The order of the low levels of He₃H⁵⁺ (centred triangle, R = 2.5 bohr)

Two electrons move in the continuum around fixed nuclei: He(1), He(2) and He(3) form an equilateral triangle, at a distance R from H at its centre, where R = 2.5. In atomic units Ĥ = h₁ + h₂ + 1/r₁₂, with h = −∇²/2 − 1/r_H − 2/r_He(1) − 2/r_He(2) − 2/r_He(3). Energies omit the nuclear repulsion, 3·2/2.5 + 3·4/4.33 ≈ 5.171. The point group is D3h, with H at (0, 0, 0), He(1) at (2.50, 0, 0), He(2) at (−1.25, 2.17, 0) and He(3) at (−1.25, −2.17, 0). Levels are numbered 1¹A₁′, 2¹A₁′, … in each sector. How much of their order can be proved?

Bounds are rounded outwards (lower ones down, upper ones up). Gaps come from the printed numbers.

The states of h below −1.14 are counted by the eigenvalues above 1 of its Birman–Schwinger kernel. Expanding that in 2024 Sturmians, with a bound on the rest, shows that eigenvalue number 24 is at most 0.978, so there are only 23: 5×a₁′ + 5×e′ + 3×a₂″ + 2×e″ + a₂′. Gaussian orbitals |i⟩ approximate those, and 2×e′ + e″ + a₁′ + a₂′ more allow for correlation. Bounds on their residuals prove h ≥ Σ eᵢ|i⟩⟨i| − 1.14(1 − P), where P projects on all 31. These are the main ones used below, with their radius about the centre of charge, their mean inverse distance from each kind of centre (which shows where they sit) and their e:

orbital | √⟨r²⟩ | ⟨1/r_H⟩ | ⟨1/r_He(1)⟩ | e
1a₁′ | 2.46 | 0.48 | 0.77 | −3.378
1e′ | 2.56 | 0.42 | 0.82 | −3.336
2a₁′ | 1.57 | 1.16 | 0.47 | −2.704
1a₂″ | 2.35 | 0.53 | 0.35 | −1.995
2e′ | 2.4 | 0.52 | 0.41 | −1.985

Without repulsion a configuration has its bare energy, the sum of its e. A state with an electron outside P is only known to lie above −3.378 − 1.14 = −4.518, a ceiling on every bound from these orbitals. Bazley's projection restores part of the repulsion: by Cauchy–Schwarz, 1/r₁₂ is at least the operator that is (Q r₁₂ Q)⁻¹ on a set Q of configurations and 0 elsewhere, so that replacement lowers every level. Here Q holds all 961 products, and the true Ĥ in the same space gives upper bounds (19 s). Each gap is relative to the level's distance below the one-electron ion at −3.376.

level | leading configuration (uncertified) | its bare energy | lower | upper | gap
1¹A₁′ | (1a₁′)² 71% | −3.378 − 3.378 = −6.756 | −6.481 | −6.475 | 0.19%
1³E′ | 1a₁′ 1e′ over 99% | −3.378 − 3.336 = −6.714 | −6.468 | −6.462 | 0.19%
1¹E′ | (1e′)² 63% | −3.336 − 3.336 = −6.672 | −6.446 | −6.440 | 0.20%
1³A₂′ | (1e′)² over 99% | −3.336 − 3.336 = −6.672 | −6.434 | −6.428 | 0.20%
2¹E′ | 1e′ 2a₁′ 50% | −3.336 − 2.704 = −6.040 | −5.838 | −5.779 | 2.5%
2¹A₁′ | 1a₁′ 2a₁′ 49% | −3.378 − 2.704 = −6.082 | −5.835 | −5.777 | 2.4%
1³A₁′ | 1a₁′ 2a₁′ 98% | −3.378 − 2.704 = −6.082 | −5.707 | −5.695 | 0.52%
2³E′ | 1e′ 2a₁′ 98% | −3.336 − 2.704 = −6.040 | −5.668 | −5.658 | 0.44%
3¹A₁′ | 1a₁′ 2a₁′ 42% | −3.378 − 2.704 = −6.082 | −5.546 | −5.445 | 4.9%
3¹E′ | 1e′ 2a₁′ 43% | −3.336 − 2.704 = −6.040 | −5.535 | −5.437 | 4.8%
1³A₂″ | 1a₁′ 1a₂″ 93% | −3.378 − 1.995 = −5.373 | −5.057 | −5.049 | 0.48%
3³E′ | 1a₁′ 2e′ 68% | −3.378 − 1.985 = −5.363 | −5.047 | −5.037 | 0.60%
1¹A₂″ | 1a₁′ 1a₂″ 91% | −3.378 − 1.995 = −5.373 | −5.043 | −5.034 | 0.54%
2³A₁′ | 1e′ 2e′ 91% | −3.336 − 1.985 = −5.321 | −5.030 | −5.021 | 0.55%
1¹E″ | 1e′ 1a₂″ 90% | −3.336 − 1.995 = −5.331 | −5.020 | −5.013 | 0.43%
1³E″ | 1e′ 1a₂″ 92% | −3.336 − 1.995 = −5.331 | −5.020 | −5.013 | 0.43%
4¹E′ | 1a₁′ 2e′ 53% | −3.378 − 1.985 = −5.363 | −5.020 | −4.997 | 1.4%
4¹A₁′ | 1e′ 2e′ 78% | −3.336 − 1.985 = −5.321 | −4.998 | −4.977 | 1.3%
4³E′ | 1e′ 2e′ 68% | −3.336 − 1.985 = −5.321 | −4.969 | −4.956 | 0.82%
5¹E′ | 1e′ 2e′ 60% | −3.336 − 1.985 = −5.321 | −4.951 | −4.936 | 0.96%
2³A₂′ | 1e′ 2e′ 95% | −3.336 − 1.985 = −5.321 | −4.949 | −4.937 | 0.77%
1¹A₂′ | 1e′ 2e′ 92% | −3.336 − 1.985 = −5.321 | −4.947 | −4.935 | 0.77%

The same calculation puts every other level at −4.808 or above, so exactly 6·1 + 6·2 + 5·3 + 5·6 = 63 states lie lower, counting each level's spin and spatial degeneracy. The proved order is 1¹A₁′ < 1³E′ < 1¹E′ < 1³A₂′ < {2¹E′, 2¹A₁′} < 1³A₁′ < 2³E′ < {3¹A₁′, 3¹E′} < 1³A₂″ < {3³E′, 1¹A₂″} < 2³A₁′ < {1¹E″, 1³E″, 4¹E′, 4¹A₁′} < 4³E′ < {5¹E′, 2³A₂′, 1¹A₂′}, with chains of overlapping enclosures in braces. Within braces, 1¹E″ and 1³E″ lie below 4¹A₁′. Repulsion puts 2³A₁′ below 4¹E′, although 1e′ 2e′ starts 0.042 above 1a₁′ 2e′.

Separate Temple–Lehmann bounds with correlated Gaussians narrow 1¹A₁′ to [−6.47589386, −6.47588475], 1³E′ to [−6.4628351, −6.4628185] and 1¹E′ to [−6.4409697, −6.4409565].

Where one configuration makes up at least half of both a triplet and a singlet of the same symmetry, the best of these enclosures test Hund's rule. The means are those of the pure configuration in each spin:

configuration | levels | ⟨r₁₂⟩ | ⟨1/r₁₂⟩ | singlet − triplet | lower level
1e′ 2a₁′ | 2³E′, 2¹E′ | 2.92, 2.72 | 0.390, 0.482 | [−0.180, −0.111] | singlet
1a₁′ 1a₂″ | 1³A₂″, 1¹A₂″ | 3.27, 3.14 | 0.354, 0.390 | [0.006, 0.023] | triplet
1a₁′ 2e′ | 3³E′, 4¹E′ | 3.20, 3.13 | 0.374, 0.432 | [0.017, 0.050] | triplet
1e′ 2e′ | 2³A₁′, 4¹A₁′ | 3.72, 3.58 | 0.328, 0.392 | [0.023, 0.053] | triplet
1e′ 1a₂″ | 1³E″, 1¹E″ | 3.30, 3.28 | 0.350, 0.367 | [−0.007, 0.007] | undecided
1e′ 2e′ | 4³E′, 5¹E′ | 3.26, 3.22 | 0.370, 0.415 | [0.005, 0.033] | triplet
1e′ 2e′ | 2³A₂′, 1¹A₂′ | 2.88, 2.78 | 0.410, 0.439 | [−0.010, 0.014] | undecided